Contact forces on a line: energy bounds for AAAAABB with masses 1 : 2

Particles on a continuous line, at zero total momentum, have H = Σpᵢ²/2mᵢ − Σgᵢⱼ δ(xᵢ − xⱼ), with ħ = 1, masses m_A = 1 and m_B = 2, and couplings g_AA = −1, g_AB = 4 and g_BB = 3. Like particles are bosons. Bound the bottom E of the spectrum of AAAAABB, and test its stability.

Bounds given as decimals are rounded outwards (lower ones down, upper ones up), and decimal values of ε down. Percentages come from the printed numbers.

Pairs. If the kinetic energy is shared out as Σaᵢⱼpᵢⱼ², with pᵢⱼ conjugate to xᵢ − xⱼ, each attractive pair contributes at least −g²/4a. With μ the reduced mass, the naive a = 1/(12μ) drops the pairs' overall motion, and Hall and Post's a = (mᵢ + mⱼ)/(2μΣm) does not. Their optimized version also mixes spectators' momenta into each pᵢⱼ (particles are numbered alphabetically). Percentages are gaps to the best upper bound, relative to its size.
The attractive pairs AB and BB get a = (1/8, 1/12) and E ≥ 10 × (−32) − 27 = −347 (403%), or a = (1/4, 2/9) and E ≥ 10 × (−16) − 81/8 = −1361/8 (147%). With p₁₆ = (p₁ − p₆)/2 − (73/253)(p₂ + p₃ + p₄ + p₅) − (119/506)p₇ and p₆₇ = (p₆ − p₇)/2, the shares can be a = (0.40139, 0.21849), rounded down, and E ≥ −109.96 (60%).

Orderings. Cut space into the orderings of the particles, and split each contact's g into shares y and y′ for the two orderings that meet there. In one ordering, give the particles numbers u that step up by y from left to right. Completing the squares |∂ᵢΨ + 2mᵢuᵢΨ|², with Σmu shifted to 0, absorbs those shares and leaves the energy ε = −2[Σmu² − (Σmu)²/Σm], so E ≥ min ε. One choice is y = g/2. Another is Barta's, 2mᵢuᵢ = −∂ᵢ ln ψ for ψ = exp(−Σκᵢⱼ|xᵢ − xⱼ|) with κ = μg, and then ε is ψ's local energy. Mirror images are counted together.
Here κ = −1/2 (AA), 8/3 (AB) and 3 (BB).
ordering | ε for y = g/2 | 2mu from ψ | its ε
AAAAABB | −208/9 | −10/3, −13/3, −16/3, −19/3, −22/3, 31/3, 49/3 | −339/2
AAAABAB | −733/9 | −10/3, −13/3, −16/3, −19/3, 5, −2, 49/3 | −745/6
AAAABBA | −48 | −10/3, −13/3, −16/3, −19/3, 5, 11, 10/3 | −1643/18
AAABAAB | −68 | −10/3, −13/3, −16/3, −1/3, −1, −2, 49/3 | −1771/18
AAABABA | −1162/9 | −10/3, −13/3, −16/3, −1/3, −1, 11, 10/3 | −131/2
AAABBAA | −544/9 | −10/3, −13/3, −16/3, −1/3, 17/3, 13/3, 10/3 | −313/6
AABAAAB | −469/9 | −10/3, −13/3, −17/3, 0, −1, −2, 49/3 | −553/6
AABAABA | −898/9 | −10/3, −13/3, −17/3, 0, −1, 11, 10/3 | −1067/18
AABABAA | −145 | −10/3, −13/3, −17/3, 0, 17/3, 13/3, 10/3 | −827/18
ABAAAAB | −304/9 | −10/3, −11, 1, 0, −1, −2, 49/3 | −211/2
ABAAABA | −68 | −10/3, −11, 1, 0, −1, 11, 10/3 | −1307/18
BAAAAAB | −13 | −49/3, 2, 1, 0, −1, −2, 49/3 | −2491/18
Halving is limited by AABABAA, where u = (0, −1/2, 3/2, 7/2, 11/2, 15/2, 7) and E ≥ −2[731/4 − (63/2)²/9] = −145 (110%). Barta's choice is limited by AAAAABB, and gives E ≥ −339/2 (146%).

Best shares. Maximizing min ε, with y + y′ ≥ g at each contact, is a convex problem, whose solution is rounded here. The last column compares its multipliers with the orderings' probabilities in the best one-term trial state, each rounded so that they add up to 1.
ordering | y | ε | probability
AAAAABB | −0.5, −0.5, −0.5, −0.5, 3.99, 1.5 | −71.67 | 0.052 / 0.022
AAAABAB | −0.5, −0.5, −0.5, 2.82, 0.01, 2.99 | −71.64 | 0.064 / 0.037
AAAABBA | −0.5, −0.5, −0.5, 3.31, 1.5, 1.01 | −71.56 | 0.136 / 0.116
AAABAAB | −0.5, −0.5, 1.82, 1.18, −0.5, 3.32 | −71.43 | 0.064 / 0.047
AAABABA | −0.5, −0.5, 2.17, 0.69, 2.19, 0.68 | −71.66 | 0.142 / 0.150
AAABBAA | −0.5, −0.5, 2.58, 1.5, 1.81, −0.5 | −71.82 | 0.199 / 0.233
AABAAAB | −0.5, 0.93, 2.18, −0.5, −0.5, 3.57 | −71.69 | 0.052 / 0.047
AABAABA | −0.5, 1.16, 1.83, −0.5, 2.56, 0.43 | −71.52 | 0.122 / 0.149
AABABAA | −0.5, 1.44, 1.42, 1.42, 1.44, −0.5 | −71.13 | 0.089 / 0.116
ABAAAAB | 0.11, 3.07, −0.5, −0.5, −0.5, 3.75 | −71.59 | 0.033 / 0.030
ABAAABA | 0.25, 2.84, −0.5, −0.5, 2.84, 0.25 | −71.64 | 0.040 / 0.048
BAAAAAB | 3.89, −0.5, −0.5, −0.5, −0.5, 3.89 | −71.82 | 0.007 / 0.005
So E ≥ −71.82, and with six decimals in y, E ≥ −71.60 (3.9%, 0.1 s).

Upper bounds. The state exp(−Σ c × gap between neighbours) is continuous if each rate c depends only on the two groups that the gap separates, and an ordering then has weight Π1/c, as does its mirror image.
Barta's ψ has c = 10/3 (A|AAAABB), 49/3 (B|AAAAAB), 23/3 (AA|AAABB), 43/3 (AB|AAAAB), 80/3 (BB|AAAAA), 13 (AAA|AABB), 40/3 (AAB|AAAB) and 58/3 (ABB|AAAA), and the weighted mean of its ε gives E ≤ −66.12. Rates (4.4, 14, 9, 14, 23, 14, 14, 18) give −68.41, and a sum of six such terms gives −68.94 (11 s).

Result. The same method bounds the fragments, whose energies are the break-up thresholds. For the whole cluster, −71.60 ≤ E ≤ −68.94. The thresholds obey E(AAAABB) ≥ −61.07, E(AAABB) + E(AA) ≥ −49.00, E(AABB) + E(AAA) ≥ −35.40 and E(AAAB) + E(AAB) ≥ −23.23, and the rest are no lower than the last, so AAAAABB is stable by at least 7.8.